Casimir bounds for spins 1 on a 10-site fragment of the triangular lattice

All 10 sites have spin s = 1. H = Σ J Sᵢ·Sⱼ over 13 bonds:
J = 1 on 1–2, 2–3, 2–4, 3–4, 3–5, 4–5, 5–6, 6–7, 6–8, 7–8, 7–9, 8–9, 9–10
Bound E₀, the lowest of its 59,049 energies, by splitting H into solvable pieces.

Bounds are rounded outwards (lower ones down, upper ones up). Gaps, the slack and its shares come from the printed numbers.

If H is a sum of pieces, E₀ is at least the sum of their lowest eigenvalues. S(A) sums the spins on the sites A, so S(A)² = Σ s(s+1) + 2Σ Sᵢ·Sⱼ. Two such spins of sizes a and b, coupled to c (written a ⊗ b → c), have S(A)·S(B) = [c(c+1) − a(a+1) − b(b+1)]/2. Images are under the 8 symmetries generated by (7 8), (3 4) and (1 10)(2 9)(3 7)(4 8)(5 6).

Minimizing each bond, E₀ ≥ −13×1×(1 + 1) = −26. That would need S₂·S(1,3,4) = −3×2 = −6, below its minimum −4.

A star is a site with some of its neighbours. A linear program shares the couplings among stars:
  S₂·S(1,3,4) ≥ −1×(3 + 1) = −4; likewise S₉·S(7,8,10)
  0.5 S₅·S(3,4,6) ≥ −0.5×1×(3 + 1) = −2; likewise S₆·S(5,7,8)
  0.5 S₃·S(4,5) ≥ −0.5×1×(2 + 1) = −1.5; likewise S₄·S(3,5), S₇·S(6,8) and S₈·S(6,7)
Pairs in several pieces get their full J: 2×0.5 = 1 on 3–4, 3–5, 5–6 (and pairs equivalent by symmetry). So E₀ ≥ −2×4 − 2×2 − 4×1.5 = −18. No weights do better: ⟨Sᵢ·Sⱼ⟩ = −2 on 1–2, 3–4, 5–6, 7–8, 9–10; −1 on 2–3, 2–4, 3–5, 4–5, 6–7, 6–8, 7–9, 8–9 obeys all such inequalities at this energy. But it makes S(2,3,4)² = 6 + 2×(−2×1 − 2) = −2, below its minimum 0.

Adding triangles:
  S₂·S(1,3,4) ≥ −1×(3 + 1) = −4; likewise S₉·S(7,8,10)
  0.5 S(3,4,5)² ≥ 0; likewise S(6,7,8)²
  S₅·S₆ ≥ −1×(1 + 1) = −2
Subtract the squares' s(s+1) terms, 3×2 = 6. So E₀ ≥ −2×4 − 2 − 6 = −16. Bicliques such as S(2,5)·S(3,4) gain nothing.

S(A)², S(B)² and S(A)·S(B) commute, so mixed pieces are solvable too, bonded or not:
  S₂·S(1,3,4) + (1/6) S(1,3,4)² is least at 1 ⊗ 3 → 2: (−4) + (1/6)×12 = −2 [2 images]
  (1/2) S₅·S(3,4,6) + (1/12) S(3,4,6)² is least at 1 ⊗ 3 → 2: (1/2)×(−4) + (1/12)×12 = −1 [2 images]
  −(1/3) S₁·S(3,4) + (1/12) S(3,4)² is least at 1 ⊗ 2 → 3: −(1/3)×2 + (1/12)×6 = −1/6 [2 images]
  (1/2) S₅·S(3,4) + (1/8) S(3,4)² is least at 1 ⊗ 2 → 1: (1/2)×(−3) + (1/8)×6 = −3/4 [2 images]
  −(1/6) S₅·S(7,8) + (1/24) S(7,8)² is least at 1 ⊗ 2 → 3: −(1/6)×2 + (1/24)×6 = −1/12 [2 images]
Pairs in several pieces get their full J: 1/3 − 1/3 = 0 on 1–3; 1/3 + 1/4 + 2×1/6 + 1/12 = 1 on 3–4; 2×1/2 = 1 on 3–5, 5–6; 1/6 − 1/6 = 0 on 3–6 (and pairs equivalent by symmetry). Subtract the squares' s(s+1) terms, (5/2)×2 = 5. So E₀ ≥ −2×2 − 2×1 − 2×1/6 − 2×3/4 − 2×1/12 − 5 = −13.

Any state's mean energy bounds E₀ from above. A collinear state with 2, 5, 7, 8, 10 down frustrates 3–4, 7–8 and gives −11×1 + 2×1 = −9. In a coupled state Sᵢ acts as gᵢS(A) (projection theorem), with g = 1 at first. Joining A to B adds the energy K times the product S(A)·S(B), where K = Σ J gᵢgⱼ over the bonds between them:
  Align S(1,3,4) to 3: g = 1/3, inner bonds 1×1 = 1.
  Align S(7,8,10) to 3: g = 1/3, inner bonds 1×1 = 1.
  S(7,8,10) with S₉, 3 ⊗ 1 → 2: product (6 − 12 − 2)/2 = −4, K = 3×1×(1/3) = 1, energy −4; g scales by (12 − 4)/6 = 4/3 and −1/3.
  S₅ with S(7,8,9,10), 1 ⊗ 2 → 3: product (12 − 2 − 6)/2 = 2, K = 0, energy 0; g scales by (2 + 2)/12 = 1/3 and 2/3.
  S(5,7,8,9,10) with S₆, 3 ⊗ 1 → 2: product (6 − 12 − 2)/2 = −4, K = 1×(1/3) + 2×1×(8/27) = 25/27, energy −100/27; g scales by (12 − 4)/6 = 4/3 and −1/3.
  S₂ with S(5…10), 1 ⊗ 2 → 3: product (12 − 2 − 6)/2 = 2, K = 0, energy 0; g scales by (2 + 2)/12 = 1/3 and 2/3.
  S(1,3,4) with S(2,5…10), 3 ⊗ 3 → 0: product (0 − 12 − 12)/2 = −12, K = 3×1×(1/3)×(1/3) + 2×1×(8/27)×(1/3) = 43/81, energy −172/27.
So E₀ ≤ 2×1 − 4 − 100/27 − 172/27 = −326/27, with S = 0.

method | certified E₀ | relative gap to −12.482
13 bonds | ≥ −26.000 | 108%
+ 32 stars | ≥ −18.000 | 44%
+ 4 triangles | ≥ −16.000 | 28%
+ 2 bicliques | ≥ −16.000 | 28%
10 pieces as above | ≥ −13.000 | 4.1%
SDP, ⟨O†O⟩ ≥ 0 for O linear in the spins (17 moments, <0.1 s) | ≥ −18.001 | 44%
SDP, O quadratic (290 moments, 0.2 s) | ≥ −12.673 | 1.5%
collinear | ≤ −9.000 | 28%
coupled | ≤ −12.074 | 3.3%
matrix-product state (24 multiplets kept, S = 0, 0.8 s) | ≤ −12.482 | 0

Uncertified ⟨Sᵢ·Sⱼ⟩, averaged over images, in the matrix-product state (coupled state in brackets): −1.395 (−1.333) on 1–2, −1.276 (−1.333) on 2–3, 1.000 (1.000) on 3–4, −1.387 (−1.185) on 3–5, −1.041 (−1.333) on 5–6. The last split's slack, −12.482 + 13 = 0.518, divides among its pieces by how far their means in that state (from unrounded correlations) exceed their minima:
piece | mean | minimum | share with images
0.5 S₅·S(3,4) + 0.125 S(3,4)² | −0.637 | −0.75 | 44%
−(1/6) S₅·S(7,8) + (1/24) S(7,8)² | −0.027 | −1/12 | 22%
−(1/3) S₁·S(3,4) + (1/12) S(3,4)² | −0.126 | −1/6 | 16%
0.5 S₅·S(3,4,6) + (1/12) S(3,4,6)² | −0.963 | −1 | 14%
S₂·S(1,3,4) + (1/6) S(1,3,4)² | −1.989 | −2 | 4%